From density inequalities to an energy bound: Fe¹²⁺

Fe¹²⁺ (silicon-like iron) has 14 electrons and a fixed nucleus, with H = Σᵢ(−½∇ᵢ² − 26/rᵢ) + W (continuum, nonrelativistic, atomic units), where W sums 1/rᵢⱼ over 91 pairs. A state with density ρ has kinetic energy T ≥ K∫ρ^(5/3) with K = 2.235 (Lieb–Thirring, with Frank, Hundertmark, Jex and Nam's constant), and ⟨W⟩ ≥ D(ρ) − C∫ρ^(4/3) with C = 1.68 (Lieb–Oxford), where D is the Hartree energy. Use them to bound Fe¹²⁺'s lowest energy E.

Bounds are rounded outwards (lower ones down, upper ones up). Gaps and percentages come from the printed numbers.

The Hartree–Fock determinant [Ne] 3s² 3p² ³P gives E ≤ −1201.4. It has T = 1201.4 against K∫ρ^(5/3) = 869.4, and a repulsion 44.6 below its Hartree energy against the allowance C∫ρ^(4/3) = 93.5 (ρ spherically averaged). So Lieb–Thirring gives away 332.0, or 28% of T, and Lieb–Oxford 48.9.

Without W, Lieb–Thirring gives E ≥ −1.471 × 26² × 14^(1/3) ≥ −2397, where the exact shells give −26²(2/2 + 8/8 + 4/18) ≥ −1502.3. To keep W, use D(ρ) ≥ ∫Vρ − D(σ), which drops D(ρ − σ) ≥ 0. Here σ is a sum of Gaussians of charges q and radii a, with the potential V = Σq erf(r/a)/r. Then E ≥ 14μ − D(σ) + ∫min[Kρ^(5/3) − Cρ^(4/3) − (26/r − V + μ)ρ], minimized over ρ at each point. With (q, a) = (0.17, 0.0065), (1, 0.03), (3.8, 0.095), (9, 0.26) and μ = −20, E ≥ −2043. That is still 540.7 below the bare shells.

Instead, apply Lieb–Thirring only to a share ε of T, just to tame the concave term, and keep the rest exact. As f(ρ) = εKρ^(5/3) − Cρ^(4/3) ≥ −C²ρ/(4εK), that costs about εT + 14C²/(4εK) = 1201.4ε + 4.42/ε, which suggests ε ≈ 0.061. The full bound is best at ε = 0.058, which leaves 14 electrons in h = −0.471∇² − 26/r + V − C²/(0.232K), a shift of about 5.44. Then (q, a) = (1.5, 0.036), (7, 0.17), (5.5, 0.54) gives D(σ) ≤ 324.40 (the unrounded sum of self-energies near 24.9, 115, 22.3 and cross terms near 68.2, 17.2, 76.7) and, per electron, the lower bounds 1s² −279.53, 2s² −46.91, 2p⁶ −42.56, 3s² −18.75, 3p² −17.46, so E ≥ −980.66 − 324.40 ≥ −1305.1.

A better line under f is a tangent to its convex envelope g, taken at the local value of σ: f(ρ) ≥ g(σ) + g′(σ)(ρ − σ). For ε = 0.077, g = f above ρ = (C/(2εK))³ = 116, where the determinant has about 3.6 electrons. Now h = −0.4615∇² − 26/r + V + g′(σ), with (q, a) = (0.2, 0.018), (1.3, 0.042), (7, 0.17), (5.5, 0.54). The tables give its terms at a few radii (adding V's parts as rounded), and then its filled levels beside the unscreened ones.

r | σ | V | g′(σ)
0.05 | 1010 | 4.0 + 23.6 + 45.2 + 11.5 = 84.3 | 6.40
0.1 | 198 | 2.0 + 13.0 + 41.6 + 11.4 = 68.0 | −3.31
0.2 | 69.6 | 1.0 + 6.5 + 31.6 + 11.0 = 50.1 | −4.10
0.5 | 2.71 | 0.4 + 2.6 + 14.0 + 8.9 = 25.9 | −4.10
1 | 0.203 | 0.2 + 1.3 + 7.0 + 5.5 = 14.0 | −4.10
2 | under 0.001 | 0.10 + 0.65 + 3.50 + 2.75 = 7.00 | −4.10

subshell | electrons | −26²/(1.846n²) | determinant's orbital energy | level ≥
1s | 2 | −366 | −274 | −269.06
2s | 2 | −91.5 | −44.5 | −45.63
2p | 6 | −91.5 | −40.0 | −42.07
3s | 2 | −40.7 | −14.3 | −17.54
3p | 2 | −40.7 | −13.2 | −16.40

With D(σ) ≤ 322.51 (the unrounded sum of self-energies near 0.887, 16.1, 115, 22.3 and cross terms near 6.42, 9.24, 2.30, 58.6, 14.9, 76.7) and ∫[σg′(σ) − g(σ)] ≤ 19.80, E ≥ −949.68 − 322.51 − 19.80 ≥ −1292.0. Other shares, with σ refitted, give:

ε | constant shift: E ≥ | tangent: E ≥ | gain
0.02 | −1402.2 | −1402.1 | 0.1
0.04 | −1316.3 | −1313.6 | 2.7
0.2 | −1469.0 | −1326.9 | 142.1
0.3 | −1668.4 | −1367.5 | 300.9

Evaluating each step in the determinant splits the gap (uncertified):

step | constant, ε = 0.058 | tangent, ε = 0.077
Lieb–Oxford | 48.9 | 48.9
Lieb–Thirring on εT | 19.3 | 25.6
replacing f by a line | 33.1 | 14.3
D(ρ − σ) | 0.3 | 0.2
the rest (orbital relaxation, mesh and rounding) | 2.1 | 1.6

The pointwise, constant and tangent bounds miss the determinant by 70%, 8.6% and 7.5% of its energy. In the last, Lieb–Oxford causes 54% of the gap. The bound −1292.0 closes 70% of the bare shells' gap. Onsager's smearing, which needs no share of T, gives the best bound, E ≥ −1240.2. The pointwise, constant and tangent bounds took 0.7, 0.8 and 5 seconds, but the constant one started from the σ of Onsager's bound, which took 2.